Slicing a planar region

(a) A particle is confined by hard walls to |x| < 1 and |y| < w/2, where w = 1/4 − 3x²/16. Enclose the lowest eigenvalue E₀ of −∇².
(b) As in (a), with w = 1/3 − x²/4.
(c) As in (a), with w = 1 − 3x²/4.

Bounds are rounded outwards (lower ones down, upper ones up), and the constants 5.78 and 49/5 are rounded down. Gaps and percentages come from the rounded numbers as printed.

(a) As
  1/4 − w = 3x²/16 ≥ 0
the region fits in a rectangle, and E₀ ≥ π²(1/4 + 16) = 65π²/4 > 160.3. The region's area is 1/2 − 1/8 = 3/8, so by Faber–Krahn, with the unit disc's level above 5.78, E₀ ≥ 5.78π/(3/8) = 1156π/75 > 48.4.

Each vertical slice costs at least π²/w², and π² > 49/5. So for any f(x) > 0, E₀ ≥ inf U with U = 49/(5w²) − f″/f.

f = (1 − x²)e^(−x²/4) has −f″/f = 5/2 − x²/4, and
  (4 − 3x²)²(U − 637/4) = 4/5 + 3758x² − 5619x⁴/4 − 9x⁶/4 = x²(1 − x²)(1407 + 9x²/4) + 2351x² + 4/5 ≥ 0
so E₀ ≥ 637/4 > 159.2.

f = e^(−31x²/4) has −f″/f = 31/2 − 961x²/4, and
  (4 − 3x²)²(U − 689/4) = 4/5 − 82x² + 17421x⁴/4 − 8649x⁶/4 = (8405/4)(x² − 4/205)² + x⁴(2254 − 8649x²/4) ≥ 0
so E₀ ≥ 689/4 > 172.2.

The state g(x)√(2/w) cos(πy/w) has the energy ∫[g′² + π²g²/w² + (π²/12 + 1/4)g²w′²/w²] and the squared norm ∫g², if g(±1) = 0. For g = 4(1 − x²)³w = 1 − 15x²/4 + 21x⁴/4 − 13x⁶/4 + 3x⁸/4,
  ∫g′² = 75/2 − 126 + 1467/7 − 202 + 2529/22 − 36 + 24/5 = 1088/385
  ∫g²/w² = 32 − 64 + 96 − 640/7 + 160/3 − 192/11 + 32/13 = 32768/3003
  ∫g²w′²/w² = 3/2 − 27/5 + 135/14 − 10 + 135/22 − 27/13 + 3/10 = 512/5005
  ∫g² = 2 − 5 + 393/40 − 367/28 + 95/8 − 159/22 + 295/104 − 13/20 + 9/136 = 52608/85085
so E₀ ≤ [1088/385 + 128/5005 + π²(32768/3003 + 128/15015)]/(52608/85085) < 179.0.

So 172.2 ≤ E₀ ≤ 179.0, a gap of 3.9% of E₀ itself. Numerically (uncertified) E₀ ≈ 174.26. On the same scale the lower bounds 160.3, 48.4, 159.2 and 172.2 miss it by 8.0%, 72%, 8.6% and 1.2%, and the upper by 2.7%.

(b) As
  1/3 − w = x²/4 ≥ 0
the region fits in a rectangle, and E₀ ≥ π²(1/4 + 9) = 37π²/4 > 91.29. The region's area is 2/3 − 1/6 = 1/2, so by Faber–Krahn, with the unit disc's level above 5.78, E₀ ≥ 5.78π/(1/2) = 289π/25 > 36.31.

f = (1 − x²)e^(−x²/4) has −f″/f = 5/2 − x²/4, and
  (4 − 3x²)²(U − 272/3) = 8/15 + 2112x² − 1575x⁴/2 − 9x⁶/4 = x²(1 − x²)(3159/4 + 9x²/4) + 5289x²/4 + 8/15 ≥ 0
so E₀ ≥ 272/3 > 90.66.

f = e^(−6x²) has −f″/f = 12 − 144x², and
  (4 − 3x²)²(U − 599/6) = 88/15 − 196x² + 5331x⁴/2 − 1296x⁶ = (x² − 1/24)²(5115/2 − 1296x²) + 913/640 + 155x²/8 ≥ 0
so E₀ ≥ 599/6 > 99.83.

For g = 3(1 − x²)³w = 1 − 15x²/4 + 21x⁴/4 − 13x⁶/4 + 3x⁸/4,
  ∫g′² = 75/2 − 126 + 1467/7 − 202 + 2529/22 − 36 + 24/5 = 1088/385
  ∫g²/w² = 18 − 36 + 54 − 360/7 + 30 − 108/11 + 18/13 = 6144/1001
  ∫g²w′²/w² = 3/2 − 27/5 + 135/14 − 10 + 135/22 − 27/13 + 3/10 = 512/5005
  ∫g² = 2 − 5 + 393/40 − 367/28 + 95/8 − 159/22 + 295/104 − 13/20 + 9/136 = 52608/85085
so E₀ ≤ [1088/385 + 128/5005 + π²(6144/1001 + 128/15015)]/(52608/85085) < 102.73.

So 99.83 ≤ E₀ ≤ 102.73, a gap of 2.9% of E₀ itself. Numerically (uncertified) E₀ ≈ 101.359. On the same scale the lower bounds 91.29, 36.31, 90.66 and 99.83 miss it by 9.9%, 64%, 11% and 1.5%, and the upper by 1.4%.

(c) As
  1 − w = 3x²/4 ≥ 0
the region fits in a rectangle, and E₀ ≥ π²(1/4 + 1) = 5π²/4 > 12.33. The region's area is 2 − 1/2 = 3/2, so by Faber–Krahn, with the unit disc's level above 5.78, E₀ ≥ 5.78π/(3/2) = 289π/75 > 12.10.

f = (1 − x²)e^(−x²/4) has −f″/f = 5/2 − x²/4, and
  (4 − 3x²)²(U − 49/4) = 4/5 + 230x² − 327x⁴/4 − 9x⁶/4 = x²(1 − x²)(84 + 9x²/4) + 146x² + 4/5 ≥ 0
so E₀ ≥ 49/4 = 12.25.

f = e^(−2x²) has −f″/f = 4 − 16x², and
  (4 − 3x²)²(U − 55/4) = 4/5 − 22x² + 1185x⁴/4 − 144x⁶ = (605/4)(x² − 4/55)² + x⁴(145 − 144x²) ≥ 0
so E₀ ≥ 55/4 = 13.75.

For g = (1 − x²)²w = 1 − 11x²/4 + 5x⁴/2 − 3x⁶/4,
  ∫g′² = 121/6 − 44 + 299/7 − 20 + 81/22 = 592/231
  ∫g²/w² = 2 − 8/3 + 12/5 − 8/7 + 2/9 = 256/315
  ∫g²w′²/w² = 3/2 − 18/5 + 27/7 − 2 + 9/22 = 64/385
  ∫g² = 2 − 11/3 + 201/40 − 61/14 + 83/36 − 15/22 + 9/104 = 32048/45045
so E₀ ≤ [592/231 + 16/385 + π²(256/315 + 16/1155)]/(32048/45045) < 15.13.

So 13.75 ≤ E₀ ≤ 15.13, a gap of 9.2% of E₀ itself. Numerically (uncertified) E₀ ≈ 15.010. On the same scale the lower bounds 12.33, 12.10, 12.25 and 13.75 miss it by 18%, 19%, 18% and 8.4%, and the upper by 0.80%.